Thermal correlation of the spin-½ Heisenberg antiferromagnet in a field on the NbO net at T = 10

The infinite NbO net has sites A, B and C in each cell (x,y,z). The bonds are A–B, A–B(−1,−1,0), A–C, A–C(−1,0,−1), B–C(0,1,0), B–C(0,0,−1) and their translates, where a bare letter means cell 0. Each site has Pauli matrices σ = (X, Y, Z), and H is the sum of σᵢ·σⱼ over bonds and −2 Zᵢ over sites. Bound ⟨Z₁Z₂⟩, where spin 1 is on A and spin 2 is on B, in any equilibrium state at temperature T = 10 that has all of H's symmetries.

Bounds are rounded outwards (lower ones down, upper ones up), unless marked "about". Gaps come from the printed numbers.

In equilibrium no local operator a can lower the free energy, which gives the energy–entropy balance ⟨a†[H,a]⟩/T ≥ ⟨a†a⟩ ln(⟨a†a⟩/⟨aa†⟩). The right side is convex, and so at least its tangent (1 + t)⟨a†a⟩ − c⟨aa†⟩ whenever c ≥ eᵗ.

Number the nearby sites 3 = B(−1,−1,0), 4 = C, 5 = C(−1,0,−1), 6 = A(1,1,0), 7 = C(0,1,0), 8 = C(0,0,−1). Then [H, X₁] = −2iZ₁Y₂ + 2iY₁Z₂ − 2iZ₁Y₃ + 2iY₁Z₃ − 2iZ₁Y₄ + 2iY₁Z₄ − 2iZ₁Y₅ + 2iY₁Z₅ − 4iY₁ and [H, Z₁] = −2iY₁X₂ + 2iX₁Y₂ − 2iY₁X₃ + 2iX₁Y₃ − 2iY₁X₄ + 2iX₁Y₄ − 2iY₁X₅ + 2iX₁Y₅, and so on. Symmetry, with complex conjugation, reduces the averages needed below to m₁ = ⟨Z₁Z₂⟩, m₂ = ⟨Z₁⟩, m₃ = ⟨X₁X₂⟩, m₄ = ⟨Z₁Z₂Z₃⟩, m₅ = ⟨Z₁Z₂Z₄⟩, m₆ = ⟨Z₂Z₃⟩, m₇ = ⟨Z₂Z₄⟩, m₈ = ⟨X₂X₃⟩ and m₉ = ⟨X₂X₄⟩. Each inequality is scaled to whole numbers.

For a lower bound:
a = X₂ + iY₂ + Z₁X₂ + iZ₁Y₂ has ⟨a†a⟩ = 4 − 4m₁, ⟨aa†⟩ = 4 + 4m₁ + 8m₂ and ⟨a†[H,a]⟩ = −8 − 16m₁ + 24m₂ − 64m₃ − 8m₄ − 16m₅ + 8m₆ + 16m₇, and with t = 1/2, c = 5/3 gives −1 + 83m₁ + 118m₂ − 48m₃ − 6m₄ − 12m₅ + 6m₆ + 12m₇ ≥ 0.
a = X₂ − iY₂ − Z₁X₂ + iZ₁Y₂ has ⟨a†a⟩ = 4 − 4m₁, ⟨aa†⟩ = 4 + 4m₁ − 8m₂ and ⟨a†[H,a]⟩ = 24 − 48m₁ − 24m₂ − 64m₃ + 8m₄ + 16m₅ + 8m₆ + 16m₇, and with t = 1, c = 11/4 gives 27 + 71m₁ − 122m₂ − 32m₃ + 4m₄ + 8m₅ + 4m₆ + 8m₇ ≥ 0.
a = X₂ − X₁ − iY₁Z₂ + iZ₁Y₂ has ⟨a†a⟩ = 4 − 4m₁ − 8m₃, ⟨aa†⟩ = 4 + 4m₁ and ⟨a†[H,a]⟩ = 16 − 40m₁ − 80m₃ + 8m₆ + 16m₇ + 16m₈ + 32m₉, and with t = 1, c = 11/4 gives 23 + 75m₁ + 40m₃ + 4m₆ + 8m₇ + 8m₈ + 16m₉ ≥ 0.
The positive operator (1 − X₂X₄)(1 − Y₂Y₄) gives 1 − m₇ − 2m₉ ≥ 0.
The positive operator (1 − X₂X₃)(1 − Y₂Y₃) gives 1 − m₆ − 2m₈ ≥ 0.
Added with weights 18, 17, 35, 279, 140, these make 1665 + 5326m₁ + 50m₂ − 8m₃ − 40m₄ − 80m₅ + 176m₆ + 353m₇ + 2m₉ ≥ 0. As no m exceeds 1 in size, m₁ ≥ −1187/2663, about −0.446.

For an upper bound:
a = X₁X₂ + Y₁Y₂ has ⟨a†a⟩ = 2 − 2m₁, ⟨aa†⟩ = 2 − 2m₁ and ⟨a†[H,a]⟩ = −24m₁ − 24m₃ + 8m₆ + 16m₇, and with t = 0, c = 1 gives −3m₁ − 3m₃ + m₆ + 2m₇ ≥ 0.
a = X₂ − X₁Z₂ + iY₁ − iZ₁Y₂ has ⟨a†a⟩ = 4 + 4m₁, ⟨aa†⟩ = 4 − 4m₁ and ⟨a†[H,a]⟩ = −8 − 32m₁ + 16m₂ − 48m₃ − 8m₆ − 16m₇, and with t = 0, c = 1 gives −1 − 14m₁ + 2m₂ − 6m₃ − m₆ − 2m₇ ≥ 0.
a = X₂ − iY₂ has ⟨a†a⟩ = 2 + 2m₂, ⟨aa†⟩ = 2 − 2m₂ and ⟨a†[H,a]⟩ = 8 − 16m₁ − 8m₂ − 16m₃, and with t = 1/4, c = 9/7 gives 61 − 112m₁ − 411m₂ − 112m₃ ≥ 0.
a = X₂ + X₁ − iY₁Z₂ − iZ₁Y₂ has ⟨a†a⟩ = 4 + 4m₁, ⟨aa†⟩ = 4 − 4m₁ + 8m₃ and ⟨a†[H,a]⟩ = −24m₁ + 32m₂ − 48m₃ − 8m₆ − 16m₇, and with t = 1/4, c = 9/7 gives 5 − 439m₁ + 112m₂ + 192m₃ − 28m₆ − 56m₇ ≥ 0.
Added with weights 358, 80, 3, 10, these make 153 − 6920m₁ + 47m₂ + 30m₃ − 2m₆ − 4m₇ ≥ 0. As no m exceeds 1 in size, m₁ ≤ 59/1730, about 0.034.

Imposing this for every a on k connected sites, at 12 equally spaced t up to ±1.1, with stationarity and positive density matrices on k + 1 sites, is a semidefinite program. Gaps are relative to the size of the last interval's midpoint, −0.113.
k | shapes of k sites | unknown averages | m₁ ≥ | m₁ ≤ | gap | time
1 | 1 | 3 | −1.000 | 0.347 | 1192% | 0.09 s
2 | 1 | 13 | −0.342 | 0.007 | 309% | 0.2 s
3 | 2 | 75 | −0.210 | −0.015 | 173% | 4 s

At k = 3, the range is [−1.000, 1.000] without the balance inequalities, [−0.623, 0.006] with only the negative t, [−0.214, −0.011] with only the positive t, and [−0.214, −0.012] with four t up to ±0.9. Leaving out stationarity gives [−0.212, −0.015]. At other temperatures, with the t spaced to suit, it is [−0.030, −0.018] at T = 40, [−0.073, −0.025] at T = 20, [−0.534, 0.037] at T = 5 and [−0.820, 0.111] at T = 5/2.